# Decoupling the two spins with squares of Cholesky vectors: 6 electrons in 4 orbitals of the acetaldehyde enolate with its H4–C1–C2–O dihedral at 160°

The acetaldehyde enolate (C₂H₃O⁻, SMILES C=C[O-], with its heavy atoms numbered from the left), turned about its C1–C2 bond so that the dihedral H4–C1–C2–O is 160° (from 180°). Bond lengths in Å: C1–C2 1.35; C2–O 1.26. We keep 6 electrons in 4 localized RHF/6-31G* orbitals, and freeze the other 18. Filled in the mean field: 1 = π(C2–O), 2 = p(O), 3 = π(C1–C2). Empty: 4 = π*(C1–C2–O). The exchange integrals (pq|pq) listed below are rounded up, to keep the repulsion positive.

H = Σ h_pq E_pq + ½ Σ (pq|rs) (E_pq E_rs − δ_qr E_ps), where E_pq = a†_p↑ a_q↑ + a†_p↓ a_q↓. It is defined by these rounded integrals, in units of 10 millihartree, with h_pq = h_qp and (pq|rs) = (qp|rs) = (rs|pq). Any others are zero.
h11 = −258, h22 = −262, h33 = −159, h44 = −167, h13 = −9, h14 = −28, h23 = −1, h24 = −1, h34 = 21
(11|11) = 65, (11|22) = 62, (11|33) = 27, (11|44) = 42, (22|22) = 73, (22|33) = 25, (22|44) = 39, (33|33) = 46, (33|44) = 41, (44|44) = 49
(12|12) = 4, (13|13) = 2, (14|14) = 9, (24|24) = 1, (34|34) = 10
(11|14) = 12, (11|34) = −7, (22|14) = 13, (22|24) = 1, (22|34) = −6, (33|14) = −6, (33|34) = 4, (44|13) = 2, (44|14) = −3, (44|34) = −5
(12|24) = 1, (13|14) = −2, (13|34) = −3

Proved bounds are rounded outwards, and the gaps between them come from the printed numbers. Means, estimates and other approximate numbers below are rounded one at a time, so a list of them can miss its exact total in the last digit, and one that shows as zero may just be small. The bounds and gains that are used to compare choices come from unrounded coefficients, so a proof with rounded ones can differ from them. Choices that are combined are tuned again together, so their gains do not simply add.

The aim is to bound the lowest energy E of 6 electrons from below. Every level has a state with three electrons of each spin. One spin then has 4 states, against 16 for both together. So the plan is to pay for the repulsion between opposite spins with squares, and to solve what is left for each spin exactly.

## A trial state

H is small enough to diagonalize numerically, so we use the ground state and its energy to choose a short trial state, allowing up to seven configurations and 26 determinants in all. For an upper bound, mix these configurations, where |22↑↓⟩ means a†_1↑ a†_1↓ a†_2↑ a†_2↓ a†_3↑ a†_4↓ acting on the vacuum, and so on:
φ1 = |2220⟩
φ2 = |2202⟩
φ3 = |0222⟩
φ4 = |22↑↓⟩ − |22↓↑⟩
The determinant |2220⟩ has the energy −2·258 − 2·262 − 2·159 + 65 + 73 + 46 + 4·62 + 4·27 + 4·25 − 2·4 − 2·2 = −730. By the Slater–Condon rules, the lower triangle of ⟨φi|H + 730|φj⟩ is
φ1: 0
φ2: 10, 87
φ3: 9, 2, 120
φ4: 2, −16, 4, 94
Take ψ = 50 φ1 − 6 φ2 − 4 φ3 − 2 φ4. Then ⟨ψ|H + 730|ψ⟩ = −4796 and ⟨ψ|ψ⟩ = 2560, so E ≤ −730 − 4796/2560 ≤ −731.87.

## The repulsion between the spins

For one spin, let δn1 be the occupation of orbital 1 less its value in φ1, let T12 = a†_1 a_2 + a†_2 a_1, and so on, and let X_pq be δn_p for p = q and T_pq for p < q. Then
H = −412 + H↑ + H↓ + C, with C = Σ (pq|rs) X_pq↑ X_rs↓.
Here H↑ has all the terms that act only on up electrons, along with the mean field of the down electrons in φ1, and likewise H↓. Eliminate δn4, since the δn add up to zero, and factorize C by Cholesky's method, each time taking the largest remaining diagonal element among the T that excite φ1. With the vectors rounded, and their weights lowered to keep the rest positive,
C = 9.9 L1↑ L1↓ + 8.9 L2↑ L2↓ + 0.9 L3↑ L3↓ + C′
L1 = T34 − 0.2 δn1 − 0.1 δn2 + 0.9 δn3 − 0.3 T13
L2 = T14 + 1.67 δn1 + 1.78 δn2 − 0.33 δn3 − 0.22 T13
L3 = T24 + δn2 + T12
Exact elimination shows that the matrix of C′ is positive too, so C′ is a sum of more such terms.

## The plain squares

The square (L↑ + L↓)² shows that L↑ L↓ ≥ −½ L↑² − ½ L↓². Using this for every term cancels the repulsion within each spin too, and leaves each spin the one-electron operator
F = −169 + 10 δn1 + 19 δn2 + 8 δn3 + 42.5 δn4 − 9 T13 + 6.5 T14 − T23 + 0.5 T24 + 4.5 T34
Its lowest eigenvalue, rounded down and checked in exact arithmetic, gives Onsager's bound, E ≥ −412 − 2·170.49 = −752.98, which is about 21.11 below the upper bound. In φ1, each T_ia from a filled to an empty orbital has ⟨T_ia²⟩ = 1, so these squares have the mean Σ (ia|ia) = 9 + 1 + 10 = 20.

## Squares that nearly vanish

Let A be the anti-Hermitian partner of L, with a†_i a_a − a†_a a_i in place of each such T_ia, and no other terms. Then L + A annihilates φ1. For any w > 0 and any y,
w |L↑ + y A↑ + L↓/4w|² = ½ L↑ L↓ + w |L↑ + y A↑|² + L↓²/16w,
where |B|² = B†B, and the same square with the spins exchanged pays for the other half. The plain square has w = ¼ and y = 0. With y near 1, a larger w lowers φ1 less, but lowers the state that L excites more. Suppose that L has the weight K, and that the state excited by its first T lies Δ above φ1 in F. If nothing else mattered, the best values would be w = √(Δ² + K²)/4K and y = Δ/√(Δ² + K²), and would raise the bound by K + Δ − √(Δ² + K²).

That estimate takes each vector alone, and ignores all other states and terms. The last column is what each really adds to those above it, with every w and y tuned (computed, not proved).

| vector | K | Δ | estimated w | estimated gain | computed gain |
| --- | --- | --- | --- | --- | --- |
| L1 | 9.9 | 34.5 | 0.9 | 8.51 | 7.15 |
| L2 | 8.9 | 32.5 | 0.9 | 7.70 | 9.04 |
| L3 | 0.9 | 23.5 | 6.5 | 0.88 | 0.79 |

Treat L1, L2 and L3, and keep the plain squares for the rest. Each spin is then left with the matrix F − Σ K (w |L + y A|² + L²/16w − ½ L²). Rounding can spoil the best w and y, so for a proof we tune them three times, with different safety margins, and keep the best rounded set.
Tuning gives (w, y) = (0.5, 0.97) for L1, (w, y) = (0.46, 0.98) for L2 and (w, y) = (1, 1.06) for L3. With one spin's occupations written in a row, the diagonal elements of its matrix are then about
1110: −161.7, 1101: −151.2, 1011: −152.7, 0111: −152.4
Its lowest eigenvector has a weight of about 0.98 on the mean field, and its lowest eigenvalue is at least −162.04. So E ≥ −412 − 2·162.04 = −736.08.

The lower bound is at most 4.21 below the upper bound. Evaluating each nonnegative part in ψ shows where that slack lies.

| part | slack |
| --- | --- |
| the squares for L1 | 1.10 |
| the squares for L2 | 1.57 |
| the squares for L3 | 0.13 |
| the plain squares for the rest of C | 0.48 |
| each spin's matrix, above its lowest eigenvalue | 0.92 |
| rounding of the total and of the rows above | 0.01 |

## Recentring

Each spin can now move away from the mean field without paying for the repulsion between the two spins' displacements. To make it pay, measure each X from a new centre x. Then
C = Σ (pq|rs) [(X↑ − x)_pq (X↓ − x)_rs + x_pq (X↑ + X↓ − x)_rs].
Treat the first term as before, with the same A, and give each spin its own linear term and half of the constant. The best centres are the means of the X in the lowest state, or mixture of states, that results.

In the present eigenvector, the largest means are about 0.02 for δn4, −0.14 for T14 and −0.24 for T34. A numerical search leads to the centres −0.04 for δn1, −0.04 for δn3, 0.08 for δn4, −0.01 for T12, 0.07 for T13, −0.02 for T14 and −0.03 for T34.
Tuning gives (w, y) = (0.58, 0.93) for L1, (w, y) = (0.52, 0.94) for L2 and (w, y) = (1.13, 1.01) for L3. With one spin's occupations written in a row, the diagonal elements of its matrix are then about
1110: −161.5, 1101: −152.7, 1011: −151.4, 0111: −152.2
Its lowest eigenvector has a weight of about 0.99 on the mean field, and its lowest eigenvalue is at least −161.56. So E ≥ −412 − 2·161.56 = −735.12.

The lower bound is at most 3.25 below the upper bound. Evaluating each nonnegative part in ψ shows where that slack lies.

| part | slack |
| --- | --- |
| the squares for L1 | 0.75 |
| the squares for L2 | 1.50 |
| the squares for L3 | 0.11 |
| the plain squares for the rest of C | 0.50 |
| each spin's matrix, above its lowest eigenvalue | 0.39 |

## Result

So −735.12 ≤ E ≤ −731.87 is proved for this Hamiltonian. The window is 3.25 wide (about 33 millihartree), against the 1.87 by which the upper bound lies below the mean-field determinant. Diagonalizing in floating point gives E ≈ −731.93, which isn't part of the proof.

# The same method for 6 electrons in 4 orbitals of the acetaldehyde enolate with its H4–C1–C2–O dihedral at 115°

The acetaldehyde enolate (C₂H₃O⁻, SMILES C=C[O-], with its heavy atoms numbered from the left), turned about its C1–C2 bond so that the dihedral H4–C1–C2–O is 115° (from 180°). Bond lengths in Å: C1–C2 1.35; C2–O 1.26. We keep 6 electrons in 4 localized RHF/6-31G* orbitals, and freeze the other 18. Filled in the mean field: 1 = π(C2–O), 2 = p(O), 3 = π(C1–C2). Empty: 4 = π*(C1–C2–O). The exchange integrals (pq|pq) listed below are rounded up, to keep the repulsion positive.

H = Σ h_pq E_pq + ½ Σ (pq|rs) (E_pq E_rs − δ_qr E_ps), where E_pq = a†_p↑ a_q↑ + a†_p↓ a_q↓. It is defined by these rounded integrals, in millihartree, with h_pq = h_qp and (pq|rs) = (qp|rs) = (rs|pq). Any others are zero.
h11 = −2528, h22 = −2612, h33 = −1518, h44 = −1788, h12 = −7, h13 = −13, h14 = −296, h23 = −22, h24 = −11, h34 = 168
(11|11) = 609, (11|22) = 601, (11|33) = 259, (11|44) = 460, (22|22) = 742, (22|33) = 241, (22|44) = 425, (33|33) = 477, (33|44) = 362, (44|44) = 515
(12|12) = 30, (13|13) = 9, (14|14) = 115, (23|23) = 2, (24|24) = 10, (34|34) = 59
(11|12) = 1, (11|13) = −9, (11|14) = 112, (11|23) = −1, (11|24) = 4, (11|34) = −68, (22|12) = 1, (22|13) = −18, (22|14) = 142, (22|23) = −3, (22|24) = 8, (22|34) = −58, (33|12) = 1, (33|13) = 1, (33|14) = −48, (33|24) = −4, (33|34) = 57, (44|12) = 2, (44|13) = 19, (44|14) = −26, (44|23) = 2, (44|24) = −1, (44|34) = −58
(12|23) = −3, (12|24) = 15, (12|34) = −1, (13|14) = −26, (13|23) = 1, (13|24) = −1, (13|34) = −12, (14|23) = −3, (14|24) = 5, (14|34) = 3, (23|24) = −2, (23|34) = −2, (24|34) = −1

The aim is to bound the lowest energy E of 6 electrons from below. Every level has a state with three electrons of each spin. One spin then has 4 states, against 16 for both together.

## A trial state

H is small enough to diagonalize numerically, so we use the ground state and its energy to choose a short trial state, allowing up to seven configurations and 26 determinants in all. For an upper bound, mix these configurations, where |↑22↓⟩ means a†_1↑ a†_2↑ a†_2↓ a†_3↑ a†_3↓ a†_4↓ acting on the vacuum, and so on:
φ1 = |2220⟩
φ2 = |0222⟩
φ3 = |2202⟩
φ4 = |↑22↓⟩ − |↓22↑⟩
The determinant |2220⟩ has the energy −2·2528 − 2·2612 − 2·1518 + 609 + 742 + 477 + 4·601 + 4·259 + 4·241 − 2·30 − 2·9 − 2·2 = −7166. By the Slater–Condon rules, the lower triangle of ⟨φi|H + 7166|φj⟩ is
φ1: 0
φ2: 115, 1034
φ3: 59, 9, 810
φ4: 2, −274, 24, 1060
Take ψ = 100 φ1 − 12 φ2 − 7 φ3 − 3 φ4. Then ⟨ψ|H + 7166|ψ⟩ = −178882 and ⟨ψ|ψ⟩ = 10211, so E ≤ −7166 − 178882/10211 ≤ −7183.5.

## The repulsion between the spins

For one spin, let δn1 be the occupation of orbital 1 less its value in φ1, let T12 = a†_1 a_2 + a†_2 a_1, and so on, and let X_pq be δn_p for p = q and T_pq for p < q. Then
H = −4030 + H↑ + H↓ + C, with C = Σ (pq|rs) X_pq↑ X_rs↓.
Eliminate δn4, since the δn add up to zero, and factorize C by Cholesky's method, each time taking the largest remaining diagonal element among the T that excite φ1. With the vectors rounded, and their weights lowered to keep the rest positive,
C = 114 L1↑ L1↓ + 58 L2↑ L2↓ + 9 L3↑ L3↓ + C′
L1 = T14 + 1.2 δn1 + 1.46 δn2 − 0.19 δn3 − 0.23 T13 − 0.03 T23 + 0.04 T24 + 0.03 T34
L2 = T34 − 0.24 δn1 − 0.08 δn2 + 1.96 δn3 − 0.02 T12 − 0.19 T13 − 0.01 T14 − 0.03 T23 − 0.02 T24
L3 = T24 − 0.08 δn1 + 0.23 δn2 + 0.01 δn3 + 1.53 T12 − 0.02 T13 + 0.04 T14 − 0.19 T23
Exact elimination shows that the matrix of C′ is positive too, so C′ is a sum of more such terms.

## The plain squares

The square (L↑ + L↓)² shows that L↑ L↓ ≥ −½ L↑² − ½ L↓². Using this for every term cancels the repulsion within each spin too, and leaves each spin the one-electron operator
F = −1660 + 28.5 δn1 + 164 δn2 + 162.5 δn3 + 356.5 δn4 − 5 T12 − 61 T13 + 71.5 T14 − 28 T23 + 2.5 T24 + 44.5 T34
Its lowest eigenvalue, rounded down and checked in exact arithmetic, gives Onsager's bound, E ≥ −4030 − 2·1679.8 = −7389.6, which is about 206.1 below the upper bound. In φ1, each T_ia from a filled to an empty orbital has ⟨T_ia²⟩ = 1, so these squares have the mean Σ (ia|ia) = 115 + 10 + 59 = 184.

## Squares that nearly vanish

The last column is what each really adds to those above it, with every w and y tuned (computed, not proved).

| vector | K | Δ | estimated w | estimated gain | computed gain |
| --- | --- | --- | --- | --- | --- |
| L1 | 114 | 328 | 0.8 | 94.8 | 93.5 |
| L2 | 58 | 194 | 0.9 | 49.5 | 56.0 |
| L3 | 9 | 192.5 | 5.4 | 8.8 | 7.9 |

Treat L1, L2 and L3, and keep the plain squares for the rest.
Tuning gives (w, y) = (0.46, 0.98) for L1, (w, y) = (0.37, 1.05) for L2 and (w, y) = (0.56, 1.1) for L3. With one spin's occupations written in a row, the diagonal elements of its matrix are then about
1110: −1596, 1101: −1547, 1011: −1514, 0111: −1516
Its lowest eigenvector has a weight of about 0.02 on the mean field, and its lowest eigenvalue is at least −1601.5. So E ≥ −4030 − 2·1601.5 = −7233.

The lower bound is at most 49.5 below the upper bound.

| part | slack |
| --- | --- |
| the squares for L1 | 16.2 |
| the squares for L2 | 14.7 |
| the squares for L3 | 2.6 |
| the plain squares for the rest of C | 4.0 |
| each spin's matrix, above its lowest eigenvalue | 12.1 |
| rounding of the total and of the rows above | −0.1 |

## Recentring

Each spin can now move away from the mean field without paying for the repulsion between the two spins' displacements. To make it pay, measure each X from a new centre x.

In the present eigenvector, the largest means are about −0.62 for δn3, 0.98 for δn4 and 0.83 for T13. A numerical search leads to the centres −0.04 for δn1, −0.01 for δn2, −0.05 for δn3, 0.1 for δn4, −0.03 for T12, 0.08 for T13, −0.02 for T14, 0.03 for T23, 0.03 for T24 and −0.03 for T34.
Tuning gives (w, y) = (0.56, 0.91) for L1, (w, y) = (0.46, 0.92) for L2 and (w, y) = (0.67, 0.95) for L3. With one spin's occupations written in a row, the diagonal elements of its matrix are then about
1110: −1594, 1101: −1536, 1011: −1496, 0111: −1529
Its lowest eigenvector has a weight of about 1.00 on the mean field, and its lowest eigenvalue is at least −1594.1. So E ≥ −4030 − 2·1594.1 = −7218.2.

The lower bound is at most 34.7 below the upper bound.

| part | slack |
| --- | --- |
| the squares for L1 | 11.9 |
| the squares for L2 | 13.4 |
| the squares for L3 | 2.4 |
| the plain squares for the rest of C | 4.3 |
| each spin's matrix, above its lowest eigenvalue | 2.7 |

## Result

So −7218.2 ≤ E ≤ −7183.5 is proved for this Hamiltonian. The window is 34.7 millihartree wide, against the 17.5 by which the upper bound lies below the mean-field determinant. Diagonalizing in floating point gives E ≈ −7183.8, which isn't part of the proof.

# The same method for one C–O π bond and two lone pairs of the acetaldehyde enolate with its H4–C1–C2–O dihedral at 95°

The acetaldehyde enolate (C₂H₃O⁻, SMILES C=C[O-], with its heavy atoms numbered from the left), turned about its C1–C2 bond so that the dihedral H4–C1–C2–O is 95° (from 180°). Bond lengths in Å: C2–O 1.26. We keep 6 electrons in 4 localized RHF/6-31G* orbitals, and freeze the other 18. Filled in the mean field: 1 = π(C2–O), 2 = p(O), 3 = p(C1). Empty: 4 = π*(C2–O). The exchange integrals (pq|pq) listed below are rounded up, to keep the repulsion positive.

H = Σ h_pq E_pq + ½ Σ (pq|rs) (E_pq E_rs − δ_qr E_ps), where E_pq = a†_p↑ a_q↑ + a†_p↓ a_q↓. It is defined by these rounded integrals, in units of 10 millihartree, with h_pq = h_qp and (pq|rs) = (qp|rs) = (rs|pq). Any others are zero.
h11 = −249, h22 = −261, h33 = −147, h44 = −189, h13 = 1, h14 = 31, h23 = −2, h34 = −5
(11|11) = 59, (11|22) = 59, (11|33) = 25, (11|44) = 50, (22|22) = 75, (22|33) = 23, (22|44) = 46, (33|33) = 50, (33|44) = 31, (44|44) = 55
(12|12) = 3, (13|13) = 1, (14|14) = 14, (23|23) = 1, (24|24) = 2, (34|34) = 1
(11|14) = −11, (11|34) = 2, (22|13) = −1, (22|14) = −15, (22|23) = −1, (22|34) = 2, (33|14) = 4, (33|34) = −2, (44|14) = 2, (44|34) = 2
(12|24) = −2, (13|14) = 1

The aim is to bound the lowest energy E of 6 electrons from below. Every level has a state with three electrons of each spin. One spin then has 4 states, against 16 for both together.

## A trial state

H is small enough to diagonalize numerically, so we use the ground state and its energy to choose a short trial state, allowing up to seven configurations and 26 determinants in all. For an upper bound, mix these configurations, where |↑22↓⟩ means a†_1↑ a†_2↑ a†_2↓ a†_3↑ a†_3↓ a†_4↓ acting on the vacuum, and so on:
φ1 = |2220⟩
φ2 = |0222⟩
φ3 = |↑22↓⟩ − |↓22↑⟩
The determinant |2220⟩ has the energy −2·249 − 2·261 − 2·147 + 59 + 75 + 50 + 4·59 + 4·25 + 4·23 − 2·3 − 2·1 − 2·1 = −712. By the Slater–Condon rules, the lower triangle of ⟨φi|H + 712|φj⟩ is
φ1: 0
φ2: 14, 90
φ3: 0, 26, 104
Take ψ = 50 φ1 − 8 φ2 + 2 φ3. Then ⟨ψ|H + 712|ψ⟩ = −5856 and ⟨ψ|ψ⟩ = 2572, so E ≤ −712 − 5856/2572 ≤ −714.27.

## The repulsion between the spins

For one spin, let δn1 be the occupation of orbital 1 less its value in φ1, let T12 = a†_1 a_2 + a†_2 a_1, and so on, and let X_pq be δn_p for p = q and T_pq for p < q. Then
H = −398 + H↑ + H↓ + C, with C = Σ (pq|rs) X_pq↑ X_rs↓.
Eliminate δn4, since the δn add up to zero, and factorize C by Cholesky's method, each time taking the largest remaining diagonal element among the T that excite φ1. With the vectors rounded, and their weights lowered to keep the rest positive,
C = 13.9 L1↑ L1↓ + 1.9 L2↑ L2↓ + 0.9 L3↑ L3↓ + C′
L1 = T14 − 0.93 δn1 − 1.21 δn2 + 0.14 δn3 + 0.07 T13
L2 = T24 − T12
L3 = T34 − 4 δn3
Exact elimination shows that the matrix of C′ is positive too, so C′ is a sum of more such terms.

## The plain squares

The square (L↑ + L↓)² shows that L↑ L↓ ≥ −½ L↑² − ½ L↓². Using this for every term cancels the repulsion within each spin too, and leaves each spin the one-electron operator
F = −165.5 − 1.5 δn1 + 12.5 δn2 + 22.5 δn3 + 29 δn4 − T13 − 7.5 T14 − 3.5 T23 − 1.5 T34
Its lowest eigenvalue, rounded down and checked in exact arithmetic, gives Onsager's bound, E ≥ −398 − 2·167.45 = −732.9, which is about 18.63 below the upper bound. In φ1, each T_ia from a filled to an empty orbital has ⟨T_ia²⟩ = 1, so these squares have the mean Σ (ia|ia) = 14 + 2 + 1 = 17.

## Squares that nearly vanish

The last column is what each really adds to those above it, with every w and y tuned (computed, not proved).

| vector | K | Δ | estimated w | estimated gain | computed gain |
| --- | --- | --- | --- | --- | --- |
| L1 | 13.9 | 30.5 | 0.6 | 10.88 | 9.80 |
| L2 | 1.9 | 16.5 | 2.2 | 1.79 | 0.94 |
| L3 | 0.9 | 6.5 | 1.8 | 0.84 | 1.19 |

Treat L1, L2 and L3, and keep the plain squares for the rest.
Tuning gives (w, y) = (0.4, 0.97) for L1, (w, y) = (0.29, 0.6) for L2 and (w, y) = (0.26, 1.26) for L3. With one spin's occupations written in a row, the diagonal elements of its matrix are then about
1110: −160.1, 1101: −160.0, 1011: −151.0, 0111: −152.5
Its lowest eigenvector has a weight of about 0.26 on the mean field, and its lowest eigenvalue is at least −161.48. So E ≥ −398 − 2·161.48 = −720.96.

The lower bound is at most 6.69 below the upper bound.

| part | slack |
| --- | --- |
| the squares for L1 | 1.83 |
| the squares for L2 | 1.10 |
| the squares for L3 | 0.45 |
| the plain squares for the rest of C | 0.43 |
| each spin's matrix, above its lowest eigenvalue | 2.87 |
| rounding of the total and of the rows above | 0.01 |

## Recentring

Each spin can now move away from the mean field without paying for the repulsion between the two spins' displacements. To make it pay, measure each X from a new centre x.

In the present eigenvector, the largest means are about −0.66 for δn3, 0.74 for δn4 and 0.83 for T34. A numerical search leads to the centres −0.04 for δn1, −0.02 for δn2, −0.05 for δn3, 0.11 for δn4, −0.05 for T12, 0.08 for T13, 0.01 for T14, 0.06 for T23, −0.05 for T24 and 0.07 for T34.
Tuning gives (w, y) = (0.55, 0.92) for L1, (w, y) = (0.76, 0.98) for L2 and (w, y) = (0.39, 1.01) for L3. With one spin's occupations written in a row, the diagonal elements of its matrix are then about
1110: −159.3, 1101: −156.3, 1011: −154.0, 0111: −158.4
Its lowest eigenvector has a weight of about 1.00 on the mean field, and its lowest eigenvalue is at least −159.34. So E ≥ −398 − 2·159.34 = −716.68.

The lower bound is at most 2.41 below the upper bound.

| part | slack |
| --- | --- |
| the squares for L1 | 0.88 |
| the squares for L2 | 0.41 |
| the squares for L3 | 0.42 |
| the plain squares for the rest of C | 0.63 |
| each spin's matrix, above its lowest eigenvalue | 0.06 |
| rounding of the total and of the rows above | 0.01 |

## Result

So −716.68 ≤ E ≤ −714.27 is proved for this Hamiltonian. The window is 2.41 wide (about 24 millihartree), against the 2.27 by which the upper bound lies below the mean-field determinant. Diagonalizing in floating point gives E ≈ −714.32, which isn't part of the proof.